Quantum Max Cut on a graph with 7 vertices and 11 edges

On 7 qubits, hᵢⱼ = (1 − SWAPᵢⱼ)/2 projects on a singlet. Bound the top eigenvalue λ of Σ hᵢⱼ over the 11 edges 1–2, 1–6, 2–3, 2–5, 2–7, 3–4, 4–5, 4–6, 5–6, 5–7, 6–7.

Bounds are rounded outwards (lower ones down, upper ones up). Percentages come from the printed bounds, and the share of λ that the matching achieves is rounded down.

Any state's score bounds λ from below. A maximum cut, {1,3,5,7} | {2,4,6}, misses 4–6, 5–7, and scores 9/2 as a product state. Singlets on the matching 2–7, 3–4, 5–6 leave 1/4 on the other edges, and score 3 + 8/4 = 5.

From above, a star of d edges has Σh ≤ (d+1)/2, so the positive parts of 2⟨h⟩ − 1 form a fractional matching. Its dual, yᵢ + yⱼ ≥ 1 with y = 1/2 on every vertex, gives λ ≤ (11 + 3.5)/2 = 7.25.

Squares of Hermitian operators are nonnegative, and expand by h² = h and {hᵢⱼ, hᵢₖ} = (hᵢⱼ + hᵢₖ − hⱼₖ)/2.
  (3 − 2(h₁₂ + h₁₆))² = 9 − 6(h₁₂ + h₁₆) − 2h₂₆, weight 14
  (7 − 3h₁₂ − 4h₂₃ − 2(h₂₅ + h₂₇))² = 49 − 21h₁₂ − 26h₂₃ − 15(h₂₅ + h₂₇) − 6h₁₃ − 3(h₁₅ + h₁₇) − 4(h₃₅ + h₃₇) − 2h₅₇, weight 11
  (3 − 2(h₂₃ + h₃₄))² = 9 − 6(h₂₃ + h₃₄) − 2h₂₄, weight 5
  (10 − 6(h₃₄ + h₄₅) − 3h₄₆)² = 100 − 57(h₃₄ + h₄₅) − 33h₄₆ − 18h₃₅ − 9(h₃₆ + h₅₆), weight 5
  (10 − 5(h₁₆ + h₆₇) − 3h₄₆ − 4h₅₆)² = 100 − 45(h₁₆ + h₆₇) − 30h₄₆ − 38h₅₆ − 7.5(h₁₄ + h₄₇) − 10(h₁₅ + h₅₇) − 12.5h₁₇ − 6h₄₅, weight 5
  (3 − 2(h₂₅ + h₂₇ + h₅₇))² = 9 − 6(h₂₅ + h₂₇ + h₅₇), weight 25
  (3 − 2(h₅₆ + h₅₇ + h₆₇))² = 9 − 6(h₅₆ + h₅₇ + h₆₇), weight 15
The weighted sum is ≥ 0, with constant 14×9 + 11×49 + 5×9 + 5×100 + 5×100 + 25×9 + 15×9 = 2070. Dropping non-edges, each coefficient of −h should reach 315:
  1–2: 14×6 + 11×21 = 315
  1–6: 14×6 + 5×45 = 309, short by 6
  2–3: 11×26 + 5×6 = 316
  2–5: 11×15 + 25×6 = 315
  2–7: 11×15 + 25×6 = 315
  3–4: 5×6 + 5×57 = 315
  4–5: 5×57 + 5×6 = 315
  4–6: 5×33 + 5×30 = 315
  5–6: 5×9 + 5×38 + 15×6 = 325
  5–7: 11×2 + 5×10 + 25×6 + 15×6 = 312, short by 3
  6–7: 5×45 + 15×6 = 315
Since h ≤ 1, λ ≤ (2070 + 9)/315 = 6.6.

Diagonalization certifies 6.08092 ≤ λ ≤ 6.08093. Measured from the lower end, the stars are 19% off and these squares 8.5%. At level k of a hierarchy, a semidefinite program finds the best sum of squares of degree-k polynomials in Paulis or swaps:
  Pauli level 1 (21 moments): λ ≤ 8.2391, 35% off
  swap level 1 (126 moments): λ ≤ 6.1420, 1.0% off
  Pauli level 2 (126 moments): λ ≤ 6.1006, 0.32% off
  swap level 2 (231 moments, 2 s): λ ≤ 6.08093, <0.001% off

Uncertified ⟨h⟩ at swap level 1 (in brackets, the top eigenstate): 0.64 (0.61) on 1–2, 0.71 (0.69) on 1–6, 0.59 (0.60) on 2–3, 0.56 (0.60) on 2–5, 0.46 (0.53) on 2–7, 0.74 (0.73) on 3–4, 0.71 (0.73) on 4–5, 0.32 (0.27) on 4–6, 0.33 (0.38) on 5–6, 0.36 (0.18) on 5–7, 0.70 (0.76) on 6–7. The relaxation puts 7.628 on the 21 pairs within {1…7}, where a total spin ≥ 1/2 allows (7 − 1)(7 + 3)/8 = 7.5. That constraint alone gives 6.1179, closing 39% of the gap.

Total spin 7/2 scores 0. For each lower total spin S, the top eigenvalue, and its bound from swap level 1 with ⟨hS²⟩ = S(S+1)⟨h⟩ imposed:
  S = 5/2, irrep [6,1], dimension 7 − 1 = 6: x/2 ≈ 2.951, where x⁴ − 16x³ + 91x² − 216x + 181 = 0; bound 2.952
  S = 3/2, irrep [5,2], dimension 21 − 7 = 14: 5.061; bound 5.081
  S = 1/2, irrep [4,3], dimension 35 − 21 = 14: 6.081; bound 6.115
Only S = 1/2 has a bound reaching λ.

By the printed squares alone, the matching achieves 5/6.6 ≥ 75.7% of λ.